Sums of squares for the gap of a 5-state chain with a matrix-product ground state

On an infinite chain with the states |0⟩, |1⟩, |2⟩, |3⟩, |4⟩, Ω has amplitudes ⋯A(s₁)A(s₂)⋯, where
A(0) = [[0,0,1], [1,0,0], [0,1,0]]
A(1) = [[0,1,0], [0,0,−1], [−1,0,0]]
A(2) = [[1,0,0], [0,1,0], [0,0,−1]]
A(3) = [[1,0,0], [0,1,0], [0,0,1]]
A(4) = [[0,0,1], [−1,0,0], [0,1,0]]
In H = Σhᵢ, each h = P₁ + P₂ + 2P₃ acts on 2 adjacent sites. The P's project on the spans of these orthogonal vectors (squared norms in brackets):
P₁: φ₁ = |04⟩ − |12⟩ (2); φ₂ = |13⟩ − |31⟩ (2); φ₃ = |21⟩ − |40⟩ (2); φ₄ = |13⟩ + |31⟩ − 2|44⟩ (6); φ₅ = 6|00⟩ − 3|04⟩ − 3|12⟩ + 2|13⟩ − 3|21⟩ + 2|31⟩ − 3|40⟩ + 2|44⟩ (84)
P₂: φ₆ = |14⟩ + |22⟩ (2); φ₇ = |23⟩ − |32⟩ (2); φ₈ = |33⟩ + |41⟩ (2); φ₉ = |14⟩ − |22⟩ + |33⟩ − |41⟩ (4); φ₁₀ = 4|01⟩ + 4|10⟩ − |14⟩ + |22⟩ − 2|23⟩ − 2|32⟩ + |33⟩ − |41⟩ (44)
P₃: φ₁₁ = |02⟩ + |24⟩ (2); φ₁₂ = |03⟩ − |30⟩ (2); φ₁₃ = |11⟩ + |34⟩ (2); φ₁₄ = |20⟩ + |42⟩ (2); φ₁₅ = |11⟩ − |34⟩ + 2|43⟩ (6); φ₁₆ = 3|02⟩ − 3|03⟩ − 2|11⟩ + 3|20⟩ − 3|24⟩ − 3|30⟩ + 2|34⟩ − 3|42⟩ + 2|43⟩ (66)
Bound the bulk gap Δ.

All bounds are rounded outwards (lower ones down, upper ones up). The percentage width comes from the printed bounds.

The entries of A(s₁)A(s₂) give the 2-site states that occur in Ω:
(1,1): −|01⟩ + |10⟩ − |14⟩ + |22⟩ + |23⟩ + |32⟩ + |33⟩ − |41⟩
(1,2): |00⟩ + |04⟩ + |12⟩ + |13⟩ + |21⟩ + |31⟩ + |40⟩ + |44⟩
(1,3): −|02⟩ + |03⟩ − |11⟩ + |20⟩ + |24⟩ + |30⟩ + |34⟩ − |42⟩ + |43⟩
(2,1): |02⟩ + |03⟩ + |11⟩ + |20⟩ − |24⟩ + |30⟩ − |34⟩ − |42⟩ − |43⟩
(2,2): |01⟩ − |10⟩ − |14⟩ + |22⟩ + |23⟩ + |32⟩ + |33⟩ − |41⟩
(2,3): |00⟩ + |04⟩ + |12⟩ − |13⟩ − |21⟩ − |31⟩ − |40⟩ − |44⟩
(3,1): |00⟩ − |04⟩ − |12⟩ − |13⟩ + |21⟩ − |31⟩ + |40⟩ − |44⟩
(3,2): |02⟩ + |03⟩ − |11⟩ − |20⟩ − |24⟩ + |30⟩ + |34⟩ + |42⟩ + |43⟩
(3,3): −|01⟩ − |10⟩ − |14⟩ + |22⟩ − |23⟩ − |32⟩ + |33⟩ − |41⟩
They span 9 of 25 dimensions. Products of length 2 span all 3×3 matrices and 3 sites have exactly 9 zero-energy states. So on any longer stretch those differ only by their end indices, and Ω is the infinite chain's only one.

The transfer map E(X) = ΣA(s)XA(s)ᵀ is [[2,1,2], [2,2,1], [1,2,2]] on X₁₁,X₂₂,X₃₃ and [[2,−1,0], [0,0,1], [−1,2,0]] on X₁₂,X₂₃,X₃₁ (likewise transposed). From (x − 1)²(x − 5)(x² − x + 1)(x² − x − 3)² = 0 its top eigenvalue is λ = 5, with left eigenvector L = diag(1, 1, 1) and right R = diag(1, 1, 1). The next in modulus is 2.30, so the correlation length is 1.29.

Upper bound. Superpose, with phases zˣ = e^(ikx), the states in which site x has B in place of A, where B(0) = 3e₂₃, B(1) = 3e₂₂, B(2) = 2e₂₁, B(3) = 2e₂₁, B(4) = −e₁₂ + 3e₂₃ in matrix units eᵢⱼ. A term of H feels only the copies with B under it, and each φ with N ≠ 0 contributes:
φ | N = ⟨φ|BA + zAB⟩ | weight × tr(N†LNR)/‖φ‖²
φ₁ | −2ze₁₁ − ze₂₂ + 3ze₃₃ | 7
φ₂ | 2ze₁₁ + (1−3z)e₂₂ | 7 − 3 cos k
φ₃ | e₁₁ + (−1+3z)e₂₂ − 3ze₃₃ | 10 − 3 cos k
φ₄ | (−2+2z)e₁₁ + (−1+z)e₂₂ − 6ze₃₃ | 23/3 − (5/3) cos k
φ₅ | (5−2z)e₁₁ + (1+2z)e₂₂ + 6ze₃₃ | 5/6 − (4/21) cos k
φ₆ | 3ze₁₃ + (−1+2z)e₂₁ + ze₃₂ | 15/2 − 2 cos k
φ₈ | e₁₃ + (−1+2z)e₂₁ + 3ze₃₂ | 15/2 − 2 cos k
φ₉ | (−1+3z)e₁₃ − 2ze₃₂ | 7/2 − (3/2) cos k
φ₁₀ | (−1+9z)e₁₃ + (2−4z)e₂₁ + 8ze₃₂ | 83/22 − (17/22) cos k
φ₁₁ | −ze₁₂ + (−1+3z)e₂₃ + 2ze₃₁ | 15 − 6 cos k
φ₁₂ | (1−3z)e₂₃ + 2ze₃₁ | 14 − 6 cos k
φ₁₃ | 2ze₁₂ + (−1+3z)e₂₃ | 14 − 6 cos k
φ₁₄ | −e₁₂ + (−1+3z)e₂₃ + 2ze₃₁ | 15 − 6 cos k
φ₁₅ | (−2+4z)e₁₂ + (1−3z)e₂₃ + 4ze₃₁ | 46/3 − (22/3) cos k
φ₁₆ | (1−5z)e₁₂ + (1−3z)e₂₃ − 2ze₃₁ | 40/33 − (16/33) cos k
The sum 2845/22 − (3538/77) cos k, over λ²tr(LR) = 75, is the energy per site: 1.112 at k = 0. Copies 0,1,2,3 sites apart overlap by 12/5, 52/75, 36/125, 88/625, and the Fourier sum of all overlaps is the squared norm per site, 1244/255. So Δ ≤ 0.228. The single mode Σₓe^(ikx)(Oₓ − ⟨O⟩)Ω with O = |4⟩⟨1| and k = 0 gives 0.991. Optimizing B on 1, 2, 3 sites (36, 180, 900 parameters, 8 s) gives Δ ≤ 0.179, 0.146, 0.141 at k = 0.

Lower bounds. Let εₘ be the least nonzero level of m consecutive terms with open ends. Terms more than 1 apart commute, so their products are ≥ 0, and ‖h‖ ≤ 2. Squaring the block and adding its translates, as Knabe did, then gives Δ ≥ (mεₘ − 2)/(m − 1), which no length below makes positive. More flexibly, a semidefinite program makes Σᵢⱼhᵢhⱼ/(m − |i − j|) − γΣhᵢ/m + Y⊗1 − 1⊗Y ≥ 0 on the block, where Y acts on the excited states of m − 1 terms, within each class of strings that they connect. Over all translates Y cancels and only distant products are missing, so H² ≥ γH and Δ ≥ γ.
m | largest matrix | εₘ ≥ | unknowns in Y | γ | seconds
2 | 42 | 0.0819 | 51 | fails (≈ −0.58) | 0.07
3 | 209 | 0.1286 | 2301 | 0.0745 | 7

What mattered at m = 3. Each version of that inequality is limited by a worst block state (uncertified), whose products at distance 0, 1, … add up to about the best γ, in units of its energy. With Y = 0 it has 23, 54, 23% of its energy on successive terms, whereas Y forces equal shares.
version | % of its energy in the leading parts of h | products by distance | γ
Y = 0 | P₁: 38, P₃: 33, P₂: 29 | 1.333, −1.774, 0.077 | none
no products beyond distance 1 | P₁: 39, P₂: 37, P₃: 24 | 1.238, −1.497 | none
full | P₁: 44, P₂: 34, P₃: 22 | 1.2242, −1.2724, 0.1227 | 0.0745
The best trial state puts 39, 35, 26% of its energy in P₁, P₂, P₃.

So 0.0745 ≤ Δ ≤ 0.141, a width of 47% of the upper bound. A ring of 6 sites has gap 0.135 (uncertified).